# Squares that vanish on the high-spin state: the three half-filled orbitals of MnH⁺ at 1.47 Å, taken as a quartet

MnH⁺, with its nuclei 1.47 Å apart along z. We keep 3 electrons in 3 localized ROHF/def2-SVP orbitals of the quartet, and freeze the other 22. Half filled in the mean field: 1 = dxz(Mn), 2 = dx²−y²(Mn), 3 = dxy(Mn).

H = Σ h_pq E_pq + ½ Σ (pq|rs) (E_pq E_rs − δ_qr E_ps), where E_pq = a†_p↑ a_q↑ + a†_p↓ a_q↓. It is defined by these rounded integrals, in millihartree, with h_pq = h_qp and (pq|rs) = (qp|rs) = (rs|pq). Any others are zero.
h11 = −2416, h22 = −2431, h33 = −2424
(11|11) = 867, (11|22) = 804, (11|33) = 798, (22|22) = 854, (22|33) = 820, (33|33) = 864
(12|12) = 29, (13|13) = 34, (23|23) = 20

Proved bounds are rounded outwards. Means, estimates and other approximate numbers below are rounded one at a time, so a list of them can miss its exact total in the last digit, and one that shows as zero may just be small.

The determinant |↑↑↑⟩, with every spin up, is the only one with its spin, so it is an exact eigenstate. Its energy is E₀ = −2416 − 2431 − 2424 + 804 + 798 + 820 − 29 − 34 − 20 = −4932. Is it the lowest state of 3 electrons, and by how much? The aim is to decide that by writing H − E₀ as a sum of squares |A|² = A†A with nothing left over.

Diagonalizing in floating point finds no lower state, so try to prove that there is none.

## Which squares can appear

The squares must add up to zero in this state, so each A must annihilate it. Write E12 for E_pq with p = 1 and q = 2, n1 = E11 and T12 = E12 + E21. The state has no singlet pair to remove and no room to add one, so P_pp = a_p↓ a_p↑ and P_pq = a_q↓ a_p↑ + a_p↓ a_q↑ annihilate it, and so do their adjoints. No electron can move either, so E_pq − δ_pq annihilates it too. Operators that remove a triplet pair don't, so the repulsion of triplet pairs has to be disposed of in some other way. Between the pairs pq and rs it is (pr|qs) − (ps|qr), with the lower triangle
12: 775
13: 0, 764
23: 0, 0, 800

## Cancelling the triplet repulsion

Each electron has two partners, so for any symmetric matrix λ we may subtract λ(1) + λ(2) from the repulsion of every pair if we add 2 λ to h. With three orbitals, λ has just as many elements as the triplet matrix, and cancels it exactly. The diagonal needs λ_pp + λ_qq = (pp|qq) − (pq|pq), and the rest λ_pq = (pq|rr) − (pr|rq), where r is the third orbital:
λ11 = 369.5, λ22 = 405.5, λ33 = 394.5

What remains is H − E₀ = Σ M_xy P_x†P_y + f. Between the pairs pq and rs, M is half of (pr|qs) + (ps|qr) for the shifted repulsion:
P11: 128
P22: 29, 43
P33: 34, 20, 75
P12: 0, 0, 0, 29
P13: 0, 0, 0, 0, 34
P23: 0, 0, 0, 0, 0, 20
The one-electron part f vanishes in the high-spin state. With its highest level taken as zero, it is
f = 72 − 57 n1 − 15 n3

## Paying for the one-electron part

Let N_s = Σ |P_pp|² + ½ Σ_{p<q} |P_pq|² count the singlet pairs. It equals (3.75 − S(S + 1))/2 for total spin S, and so does the same sum for the adjoints. Call the margin of a matrix the largest γ for which its quadratic form is still a sum of squares after subtracting γ N_s. It is the lowest eigenvalue between normalized pairs, which we round down and check exactly. M has the margin 31.2, but f favours pairing the electrons in its lowest eigenvectors, and has to be paid for first.

The squares of the adjoints supply one-electron terms. For different p, q and r,
P_pp P_pp† − P_pp† P_pp = 1 − n_p
P_pq P_pq† − P_pq† P_pq = 2 − n_p − n_q
P_pq P_pp† − P_pp† P_pq = −E_pq
P_rq P_rp† − P_rp† P_rq = −E_pq
So look for a symmetric Q with Σ Q_xy (P_y P_x† − P_x† P_y) = f, up to a multiple of the fixed number of electrons. Then what remains is Σ Q_xy P_y P_x† + Σ (M − Q)_xy P_x†P_y. The simplest solution pays for each level with its own P_pp, and for each hop with the P_pp of the lower of its two orbitals:
Q(P11, P11) = 57, Q(P33, P33) = 15
Q has the margin 0 and M − Q has 24.6, so H − E₀ ≥ 24.6 N_s.

There are more unknowns than equations, so the other pairs can share the load. A numerical search for the largest total margin reaches about 31.3 (computed, not proved), and its rounded Q is
Q(P11, P11) = 42, Q(P22, P22) = 2, Q(P13, P13) = 17, Q(P11, P22) = 8
Q has the margin 0 and M − Q has 30.8, so H − E₀ ≥ 30.8 N_s.

## Result

So it is proved that the multiplet with S = 3/2 is the only ground state of this Hamiltonian, as Hund's first rule would suggest, with the energy −4932 exactly, and that every other spin lies above it by at least the amount in the table. Only these orbitals take part, and they were optimized for one spin, so this doesn't settle the molecule's own spin.
The last column comes from diagonalizing in floating point, and isn't part of the proof.

| S | N_s | lower bound on its energy minus E₀ | computed |
| --- | --- | --- | --- |
| 1/2 | 1.5 | 46.2 | 70.2 |

# The same method for the three half-filled orbitals of CoF⁺ at 2.40 Å, taken as a quartet

CoF⁺, with its nuclei 2.40 Å apart along z. We keep 3 electrons in 3 localized ROHF/def2-TZVP orbitals of the quartet, and freeze the other 32. Half filled in the mean field: 1 = d(Co), 2 = d′(Co), 3 = dz²(Co).

H = Σ h_pq E_pq + ½ Σ (pq|rs) (E_pq E_rs − δ_qr E_ps), where E_pq = a†_p↑ a_q↑ + a†_p↓ a_q↓. It is defined by these rounded integrals, in millihartree, with h_pq = h_qp and (pq|rs) = (qp|rs) = (rs|pq). Any others are zero.
h11 = −2894, h22 = −2894, h33 = −2889
(11|11) = 997, (11|22) = 916, (11|33) = 918, (22|22) = 997, (22|33) = 918, (33|33) = 990
(12|12) = 41, (13|13) = 38, (23|23) = 38

The determinant |↑↑↑⟩, with every spin up, is the only one with its spin, so it is an exact eigenstate. Its energy is E₀ = −2894 − 2894 − 2889 + 916 + 918 + 918 − 41 − 38 − 38 = −6042. Is it the lowest state of 3 electrons, and by how much? The aim is to decide that by writing H − E₀ as a sum of squares |A|² = A†A with nothing left over.

Diagonalizing in floating point finds no lower state, so try to prove that there is none.

## Which squares can appear

The state has no singlet pair to remove and no room to add one, so P_pp = a_p↓ a_p↑ and P_pq = a_q↓ a_p↑ + a_p↓ a_q↑ annihilate it, and so do their adjoints. Operators that remove a triplet pair don't, so the repulsion of triplet pairs has to be disposed of in some other way. Between the pairs pq and rs it is (pr|qs) − (ps|qr), with the lower triangle
12: 875
13: 0, 880
23: 0, 0, 880

## Cancelling the triplet repulsion

Each electron has two partners, so for any symmetric matrix λ we may subtract λ(1) + λ(2) from the repulsion of every pair if we add 2 λ to h. The diagonal needs λ_pp + λ_qq = (pp|qq) − (pq|pq), and the rest λ_pq = (pq|rr) − (pr|rq), where r is the third orbital:
λ11 = 437.5, λ22 = 437.5, λ33 = 442.5

What remains is H − E₀ = Σ M_xy P_x†P_y + f. Between the pairs pq and rs, M is half of (pr|qs) + (ps|qr) for the shifted repulsion:
P11: 122
P22: 41, 122
P33: 38, 38, 105
P12: 0, 0, 0, 41
P13: 0, 0, 0, 0, 38
P23: 0, 0, 0, 0, 0, 38
The one-electron part f vanishes in the high-spin state. With its highest level taken as zero, it is
f = 30 − 15 n1 − 15 n2

## Paying for the one-electron part

Let N_s = Σ |P_pp|² + ½ Σ_{p<q} |P_pq|² count the singlet pairs. It equals (3.75 − S(S + 1))/2 for total spin S, and so does the same sum for the adjoints. M has the margin 72.9, but f favours pairing the electrons in its lowest eigenvectors, and has to be paid for first.

The simplest solution pays for each level with its own P_pp, and for each hop with the P_pp of the lower of its two orbitals:
Q(P11, P11) = 15, Q(P22, P22) = 15
Q has the margin 0 and M − Q has 66, so H − E₀ ≥ 66 N_s.

A numerical search for the largest total margin reaches about 72.9 (computed, not proved), and its rounded Q is
Q(P11, P11) = 23, Q(P22, P22) = 23, Q(P33, P33) = 13, Q(P12, P12) = 5, Q(P11, P22) = 15, Q(P11, P33) = 16, Q(P22, P33) = 16
Q has the margin −0.4 and M − Q has 72, so H − E₀ ≥ 71.6 N_s.

## Result

So it is proved that the multiplet with S = 3/2 is the only ground state of this Hamiltonian, as Hund's first rule would suggest, with the energy −6042 exactly, and that every other spin lies above it by at least the amount in the table. Only these orbitals take part, and they were optimized for one spin, so this doesn't settle the molecule's own spin.
The last column comes from diagonalizing in floating point, and isn't part of the proof.

| S | N_s | lower bound on its energy minus E₀ | computed |
| --- | --- | --- | --- |
| 1/2 | 1.5 | 107.4 | 114.0 |

# The same method for the four half-filled orbitals of BC⁺ at 2.20 Å, taken as a quintet

BC⁺, with its nuclei 2.20 Å apart along z. We keep 4 electrons in 4 localized ROHF/cc-pVDZ orbitals of the quintet, and freeze the other 6. Half filled in the mean field: 1 = σ*(B–C), 2 = sp(B), 3 = px(C), 4 = py(C). Only the repulsion integrals that round to at least 3 millihartree in size are kept, and the mean field of the others is included in h.

H = Σ h_pq E_pq + ½ Σ (pq|rs) (E_pq E_rs − δ_qr E_ps), where E_pq = a†_p↑ a_q↑ + a†_p↓ a_q↓. It is defined by these rounded integrals, in millihartree, with h_pq = h_qp and (pq|rs) = (qp|rs) = (rs|pq). Any others are zero.
h11 = −2070, h22 = −1492, h33 = −1898, h44 = −1898, h12 = −106
(11|11) = 571, (11|22) = 240, (11|33) = 525, (11|44) = 525, (22|22) = 531, (22|33) = 237, (22|44) = 237, (33|33) = 592, (33|44) = 533, (44|44) = 592
(12|12) = 4, (13|13) = 80, (14|14) = 80, (23|23) = 8, (24|24) = 8, (34|34) = 30
(11|12) = −4, (33|12) = 8, (44|12) = 8
(13|23) = 15, (14|24) = 15

The determinant |↑↑↑↑⟩, with every spin up, is the only one with its spin, so it is an exact eigenstate. Its energy is E₀ = −2070 − 1492 − 1898 − 1898 + 240 + 525 + 525 + 237 + 237 + 533 − 4 − 80 − 80 − 8 − 8 − 30 = −5271. Is it the lowest state of 4 electrons, and by how much? The aim is to decide that by writing H − E₀ as a sum of squares |A|² = A†A with nothing left over.

Let E be the lowest energy. Diagonalizing in floating point puts it below E₀, so first prove that.

## A trial state

H is small enough to diagonalize numerically, so we use the ground state and its energy to choose a short trial state, allowing up to seven configurations and 26 determinants in all. For an upper bound, mix these configurations, where |2↑↑0⟩ means a†_1↑ a†_1↓ a†_2↑ a†_3↑ acting on the vacuum, and so on:
φ1 = |2↑↑0⟩
φ2 = |↑2↑0⟩
φ3 = |0↑↑2⟩
The determinant |2↑↑0⟩ has the energy −2·2070 − 1492 − 1898 + 571 + 2·240 + 2·525 + 237 − 4 − 80 − 8 = −5284. By the Slater–Condon rules, the lower triangle of ⟨φi|H + 5284|φj⟩ is
φ1: 0
φ2: 102, 250
φ3: 80, −15, 421
Take ψ = 20 φ1 − 7 φ2 − 4 φ3. Then ⟨ψ|H + 5284|ψ⟩ = −23214 and ⟨ψ|ψ⟩ = 465, so E ≤ −5284 − 23214/465 ≤ −5333.9.

That is at least 62.9 below E₀, so the high-spin state isn't the ground state, and something must be left over. The same squares will then bound how much lower the other spins can be.

## Which squares can appear

The state has no singlet pair to remove and no room to add one, so P_pp = a_p↓ a_p↑ and P_pq = a_q↓ a_p↑ + a_p↓ a_q↑ annihilate it, and so do their adjoints. Operators that remove a triplet pair don't, so the repulsion of triplet pairs has to be disposed of in some other way. Between the pairs pq and rs it is (pr|qs) − (ps|qr), with the lower triangle
12: 236
13: 0, 445
14: 0, 0, 445
23: 0, −7, 0, 229
24: 0, 0, −7, 0, 229
34: 0, 0, 0, 0, 0, 503

## Cancelling the triplet repulsion

Each electron has three partners, so for any symmetric matrix λ we may subtract λ(1) + λ(2) from the repulsion of every pair if we add 3 λ to h. The least-squares choice is λ = (v − tr v/6)/2, where v_pq = Σ_r ((pq|rr) − (pr|rq)) is the mean field. Rounded, it is
λ11 = 215, λ22 = −1, λ33 = 241, λ44 = 241, λ12 = −7

That leaves a much smaller triplet repulsion w,
12: 22
13: 0, −11
14: 0, 0, −11
23: 0, 0, 0, −11
24: 0, 0, 0, 0, −11
34: 0, 0, 0, 0, 0, 21
Take w_pq,rs to be antisymmetric in p, q and in r, s. Up to one-electron terms, this repulsion is ¼ Σ w_pq,rs (E_rp − δ_rp)†(E_qs − δ_qs), summed over all four indices, which is a quadratic form in operators that annihilate the state. Its lowest eigenvalue is at least −5.5, so it becomes a sum of squares when 5.5 Σ |E_pq − δ_pq|² is added. That sum is four times the number of singlet pairs, so 22 comes off the energy of every singlet pair. The one-electron terms, ¾ Σ w_pr,qr E_pq, are −0.75 n3 − 0.75 n4, and they join h.

What remains is H − E₀ ≥ Σ M_xy P_x†P_y + f. Between the pairs pq and rs, M is half of (pr|qs) + (ps|qr) for the shifted repulsion, less 22 on the diagonal for each P_pp and 11 for each P_pq, as those have the squared norm 2:
P11: 119
P22: 4, 511
P33: 80, 8, 88
P44: 80, 8, 30, 88
P12: 3, 7, 15, 15, 4
P13: 0, 0, 0, 0, 0, 63.5
P14: 0, 0, 0, 0, 0, 0, 63.5
P23: 0, 0, 0, 0, 0, 15, 0, −8.5
P24: 0, 0, 0, 0, 0, 0, 15, 0, −8.5
P34: 0, 0, 0, 0, 0, 0, 0, 0, 0, 29.5
The one-electron part f vanishes in the high-spin state. With its highest level taken as zero, it is
f = 568.5 − 249.25 n1 − 319.25 n2 − 127 T12

## Paying for the one-electron part

Let N_s = Σ |P_pp|² + ½ Σ_{p<q} |P_pq|² count the singlet pairs. It equals (6 − S(S + 1))/2 for total spin S, and so does the same sum for the adjoints. M has the margin −23, but f favours pairing the electrons in its lowest eigenvectors, and has to be paid for first.

The simplest solution pays for each level with its own P_pp, and for each hop with the P_pp of the lower of its two orbitals:
Q(P11, P11) = 249.25, Q(P22, P22) = 319.25, Q(P22, P12) = 127
Q has the margin −80.7 and M − Q has −174.6, so H − E₀ ≥ −255.3 N_s.

A numerical search for the largest total margin reaches about −64.5 (computed, not proved), and its rounded Q is
Q(P11, P11) = 172, Q(P22, P22) = 410, Q(P33, P33) = 19.75, Q(P44, P44) = 19.75, Q(P12, P12) = 13, Q(P13, P13) = 91, Q(P14, P14) = 91, Q(P23, P23) = 7, Q(P24, P24) = 7, Q(P11, P22) = −17, Q(P11, P33) = 56, Q(P11, P44) = 56, Q(P11, P12) = 9, Q(P22, P33) = 16, Q(P22, P44) = 16, Q(P22, P12) = 70, Q(P33, P44) = 19, Q(P33, P12) = 7, Q(P44, P12) = 7, Q(P13, P23) = 24, Q(P14, P24) = 24
Q has the margin −0.5 and M − Q has −66.3, so H − E₀ ≥ −66.8 N_s.

## Result

So it is proved that the ground state of this Hamiltonian lies between 62.9 and 200.4 below the high-spin state, and that each spin obeys the bound in the table.
The last column comes from diagonalizing in floating point, and isn't part of the proof.

| S | N_s | lower bound on its energy minus E₀ | computed |
| --- | --- | --- | --- |
| 1 | 2 | −133.6 | −63.1 |
| 0 | 3 | −200.4 | −50.9 |

# The same method for the four half-filled orbitals of BC⁺ at 3.25 Å, taken as a quintet

BC⁺, with its nuclei 3.25 Å apart along z. We keep 4 electrons in 4 localized ROHF/cc-pVDZ orbitals of the quintet, and freeze the other 6. Half filled in the mean field: 1 = σ*(B–C), 2 = sp(B), 3 = px(C), 4 = py(C).

H = Σ h_pq E_pq + ½ Σ (pq|rs) (E_pq E_rs − δ_qr E_ps), where E_pq = a†_p↑ a_q↑ + a†_p↓ a_q↓. It is defined by these rounded integrals, in millihartree, with h_pq = h_qp and (pq|rs) = (qp|rs) = (rs|pq). Any others are zero.
h11 = −2072, h22 = −1201, h33 = −1906, h44 = −1906, h12 = −67
(11|11) = 448, (11|22) = 240, (11|33) = 495, (11|44) = 495, (22|22) = 463, (22|33) = 185, (22|44) = 185, (33|33) = 637, (33|44) = 572, (44|44) = 637
(12|12) = 18, (13|13) = 93, (14|14) = 93, (23|23) = 3, (24|24) = 3, (34|34) = 33
(11|12) = −16, (22|12) = 23, (33|12) = −7, (44|12) = −7
(13|23) = 5, (14|24) = 5

The determinant |↑↑↑↑⟩, with every spin up, is the only one with its spin, so it is an exact eigenstate. Its energy is E₀ = −2072 − 1201 − 1906 − 1906 + 240 + 495 + 495 + 185 + 185 + 572 − 18 − 93 − 93 − 3 − 3 − 33 = −5156. Is it the lowest state of 4 electrons, and by how much? The aim is to decide that by writing H − E₀ as a sum of squares |A|² = A†A with nothing left over.

Let E be the lowest energy. Diagonalizing in floating point puts it below E₀, so first prove that.

## A trial state

H is small enough to diagonalize numerically, so we use the ground state and its energy to choose a short trial state, allowing up to seven configurations and 26 determinants in all. For an upper bound, mix these configurations, where |2↑↑0⟩ means a†_1↑ a†_1↓ a†_2↑ a†_3↑ acting on the vacuum, and so on:
φ1 = |2↑↑0⟩
φ2 = |0↑↑2⟩
φ3 = |↑2↑0⟩
The determinant |2↑↑0⟩ has the energy −2·2072 − 1201 − 1906 + 448 + 2·240 + 2·495 + 185 − 18 − 93 − 3 = −5262. By the Slater–Condon rules, the lower triangle of ⟨φi|H + 5262|φj⟩ is
φ1: 0
φ2: 93, 640
φ3: 67, −5, 576
Take ψ = 20 φ1 − 3 φ2 − 2 φ3. Then ⟨ψ|H + 5262|ψ⟩ = −8516 and ⟨ψ|ψ⟩ = 413, so E ≤ −5262 − 8516/413 ≤ −5282.6.

That is at least 126.6 below E₀, so the high-spin state isn't the ground state, and something must be left over.

## Which squares can appear

The state has no singlet pair to remove and no room to add one, so P_pp = a_p↓ a_p↑ and P_pq = a_q↓ a_p↑ + a_p↓ a_q↑ annihilate it, and so do their adjoints. Operators that remove a triplet pair don't, so the repulsion of triplet pairs has to be disposed of in some other way. Between the pairs pq and rs it is (pr|qs) − (ps|qr), with the lower triangle
12: 222
13: 0, 402
14: 0, 0, 402
23: 0, −12, 0, 182
24: 0, 0, −12, 0, 182
34: 0, 0, 0, 0, 0, 539

## Cancelling the triplet repulsion

Each electron has three partners, so for any symmetric matrix λ we may subtract λ(1) + λ(2) from the repulsion of every pair if we add 3 λ to h. The least-squares choice is λ = (v − tr v/6)/2, where v_pq = Σ_r ((pq|rr) − (pr|rq)) is the mean field. Rounded, it is
λ11 = 192, λ22 = −29, λ33 = 240, λ44 = 240, λ12 = −12

That leaves a much smaller triplet repulsion w,
12: 59
13: 0, −30
14: 0, 0, −30
23: 0, 0, 0, −29
24: 0, 0, 0, 0, −29
34: 0, 0, 0, 0, 0, 59
Up to one-electron terms, this repulsion is ¼ Σ w_pq,rs (E_rp − δ_rp)†(E_qs − δ_qs), summed over all four indices, which is a quadratic form in operators that annihilate the state. Its lowest eigenvalue is at least −14.8, so it becomes a sum of squares when 14.8 Σ |E_pq − δ_pq|² is added. That sum is four times the number of singlet pairs, so 59.2 comes off the energy of every singlet pair. The one-electron terms, ¾ Σ w_pr,qr E_pq, are −0.75 n1 + 0.75 n2, and they join h.

What remains is H − E₀ ≥ Σ M_xy P_x†P_y + f. Between the pairs pq and rs, M is half of (pr|qs) + (ps|qr) for the shifted repulsion, less 59.2 on the diagonal for each P_pp and 29.6 for each P_pq, as those have the squared norm 2:
P11: 4.8
P22: 18, 461.8
P33: 93, 3, 97.8
P44: 93, 3, 33, 97.8
P12: −4, 35, 5, 5, 17.9
P13: 0, 0, 0, 0, 0, 48.4
P14: 0, 0, 0, 0, 0, 0, 48.4
P23: 0, 0, 0, 0, 0, 5, 0, −41.1
P24: 0, 0, 0, 0, 0, 0, 5, 0, −41.1
P34: 0, 0, 0, 0, 0, 0, 0, 0, 0, 32.9
The one-electron part f vanishes in the high-spin state. With its highest level taken as zero, it is
f = 412 − 310.75 n1 − 101.25 n2 − 103 T12

## Paying for the one-electron part

Let N_s = Σ |P_pp|² + ½ Σ_{p<q} |P_pq|² count the singlet pairs. It equals (6 − S(S + 1))/2 for total spin S, and so does the same sum for the adjoints. M has the margin −82.8, but f favours pairing the electrons in its lowest eigenvectors, and has to be paid for first.

The simplest solution pays for each level with its own P_pp, and for each hop with the P_pp of the lower of its two orbitals:
Q(P11, P11) = 310.75, Q(P22, P22) = 101.25, Q(P11, P12) = 103
Q has the margin −57.7 and M − Q has −395.4, so H − E₀ ≥ −453.1 N_s.

A numerical search for the largest total margin reaches about −141.4 (computed, not proved), and its rounded Q is
Q(P11, P11) = 129.75, Q(P22, P22) = 154.25, Q(P33, P33) = 18, Q(P44, P44) = 18, Q(P12, P12) = 82, Q(P13, P13) = 118, Q(P14, P14) = 118, Q(P23, P23) = 1, Q(P24, P24) = 1, Q(P11, P22) = 12, Q(P11, P33) = 47, Q(P11, P44) = 47, Q(P11, P12) = −4, Q(P22, P33) = 9, Q(P22, P44) = 9, Q(P22, P12) = 87, Q(P33, P44) = 18, Q(P33, P12) = 3, Q(P44, P12) = 3, Q(P13, P23) = 10, Q(P14, P24) = 10
Q has the margin 0 and M − Q has −143, so H − E₀ ≥ −143 N_s.

## Result

So it is proved that the ground state of this Hamiltonian lies between 126.6 and 429 below the high-spin state, and that each spin obeys the bound in the table.
The last column comes from diagonalizing in floating point, and isn't part of the proof.

| S | N_s | lower bound on its energy minus E₀ | computed |
| --- | --- | --- | --- |
| 1 | 2 | −286 | −126.9 |
| 0 | 3 | −429 | −120.9 |